Cutting a C₂₂H₁₆ hydrocarbon with four hexagons into fragments: lower bounds in the Hubbard model

The molecule is C₂₂H₁₆, with the SMILES C=CC1=CC(C=C2C=CC3=CC=CC4=CC=CC2=C43)=CC=C1. Its 22 carbons, numbered in that order, have one π orbital each, and the 25 bonds are 1–2–…–19, 20–21–22, 3–22, 5–20, 7–18, 10–19 and 14–19. The Hamiltonian is H = −t Σ hᵢⱼ + U Σ nᵢ↑nᵢ↓, where hᵢⱼ = Σσ (c†ᵢσ cⱼσ + h.c.) hops along a bond. Here t = 1 and U = 6, so energies are in units of t.

We bound E₀, the lowest energy of this finite lattice model with 22 π electrons, using interacting pieces of at most six atoms.

Bounds are rounded outwards (lower ones down, upper ones up, after a tiny safety margin that can shift even round values). Gaps and percentages come from the printed numbers.

From above, the best determinant found, which breaks spin symmetry with |n↑ − n↓| up to 0.94, gives −8.027 and a matrix-product state of bond dimension 300 gives E₀ ≤ −10.223, with a hopping energy of −18.9. For a lower bound, put xᵢ = nᵢ − 1 and qᵢ = xᵢ²/2. Since Σxᵢ = 0, the on-site terms equal 6Σqᵢ. If H is cut into pieces, E₀ is at least the sum of their lowest eigenvalues, each taken over all electron numbers N and spins S (Anderson's bound).

Start with the bonds. Each term is shared equally among those of the 25 pieces that contain it. Like pieces share a row.

piece | how many | N, S | energy ≥
−h₁₂ + 6q₁ + 3q₂ | 1 | 2, 0 | −0.7604
−h₂₃ + 3q₂ + 2q₃ | 13 | 2, 0 | −1.1085
−h₇,₁₈ + 2(q₇ + q₁₈) | 4 | 2, 0 | −1.2361
−h₈₉ + 3(q₈ + q₉) | 7 | 2, 0 | −1.0001

So E₀ ≥ −0.7604 − 13×1.1085 − 4×1.2361 − 7×1.0001 = −27.1160. The pieces' ground states disagree: ⟨q₂⟩ is 0.063 in {1, 2} but 0.117 in {2, 3} (the trial state has 0.058). Moving a little of a term to the piece where it contributes the higher energy raises the sum.

The next table tunes the shares, then adds a free-electron piece that spans the whole graph (its minimum is −Σ|one-electron levels|), and then lets overlapping pieces trade terms Sᵢ·Sⱼ, xᵢxⱼ and longer hops that cancel in the sum. A piece that lies inside a larger one is dropped. A linking piece is a bond that those rings miss, with its neighbours if that makes at most six.

pieces | how many | atoms in each | equal | tuned | free piece | trades | gap/hopping energy | seconds
bonds | 25 | 2 | −27.12 | −26.91 | −22.38 | −22.38 | 64% | 4.6
stars (an atom and its neighbours) | 21 | 3–4 | −15.65 | −12.91 | −12.91 | −12.67 | 13% | 6.8
connected triples | 35 | 3 | −17.30 | −14.99 | −14.99 | −14.94 | 25% | 11
hexagons with linking pieces | 7 | 5–6 | −13.12 | −12.26 | −12.26 | −12.04 | 9.6% | 14
connected sets of four | 56 | 4 | −16.86 | −12.46 | −12.46 | −11.98 | 9.3% | 77
bonds with all their neighbours | 24 | 4–6 | −15.02 | −11.89 | −11.89 | −11.53 | 6.9% | 55

For the bonds with all their neighbours, the three steps remove 65%, 0% and 8% of the equal shares' gap. The connected sets of four end above the hexagons with linking pieces, although the latter have up to six atoms.

Here is a whole certificate on the hexagons with linking pieces, with the shares from the column “tuned” rounded. A piece's slack is its mean in the trial state less its bound.

piece | copies | N, S | energy ≥ | slack
−(h₁₂ + h₂₃) − 0.5h₃₄ − 0.4h₃,₂₂ + 6(q₁ + q₂) + 4.6q₃ + 0.8q₄ − 0.1q₂₂ | 1 | 4, 0 or 6, 0 | −1.382 | 0.103
−0.5h₃₄ − 0.6h₃,₂₂ − 0.3h₄₅ − 0.4h₅,₂₀ − (h₂₀,₂₁ + h₂₁,₂₂) + 1.4q₃ + 4.4q₄ − 0.2q₅ + 5.5q₂₀ + 6q₂₁ + 6.1q₂₂ | 1 | 6, 0 | −1.698 | 0.124
−0.7h₄₅ − 0.8h₅₆ − 0.6h₅,₂₀ − 0.2h₆₇ + 0.8q₄ + 6.3q₅ + 3q₆ − 0.1q₇ + 0.5q₂₀ | 1 | 5, 1/2 | −1.086 | 0.187
−0.2h₅₆ − 0.8(h₆₇ + h₇,₁₈) − 0.6h₇₈ − 0.1q₅ + 3q₆ + 6.2q₇ + 0.5q₈ + 0.8q₁₈ | 1 | 5, 1/2 | −1.200 | 0.285
−0.4(h₇₈ + h₁₈,₁₉) − 0.2h₇,₁₈ − (h₈₉ + h₉,₁₀) − 0.6h₁₀,₁₉ − 0.1q₇ + 5.5q₈ + 6q₉ + 3.1q₁₀ + 1.9q₁₈ + 2.4q₁₉ | 1 | 6, 0 | −1.826 | 0.479
−(h₁₀,₁₁ + h₁₁,₁₂ + h₁₂,₁₃ + h₁₃,₁₄) − 0.4(h₁₀,₁₉ + h₁₄,₁₉) + 2.9q₁₀ + 6(q₁₁ + q₁₂ + q₁₃) + 3q₁₄ + 1.2q₁₉ | 1 | 6, 0 | −2.432 | 0.411
−(h₁₄,₁₅ + h₁₅,₁₆ + h₁₆,₁₇ + h₁₇,₁₈) − 0.6(h₁₄,₁₉ + h₁₈,₁₉) + 3q₁₄ + 6(q₁₅ + q₁₆ + q₁₇) + 3.3q₁₈ + 2.4q₁₉ | 1 | 6, 0 | −2.653 | 0.465

So E₀ ≥ −1.382 − 1.698 − 1.086 − 1.200 − 1.826 − 2.432 − 2.653 = −12.277. The slacks add up to 2.054, which is this certificate's gap, and 23% of that lies in the piece on {7, 8, 9, 10, 18, 19}. The best entry in the table of all the cuts gives −11.53 ≤ E₀ ≤ −10.223.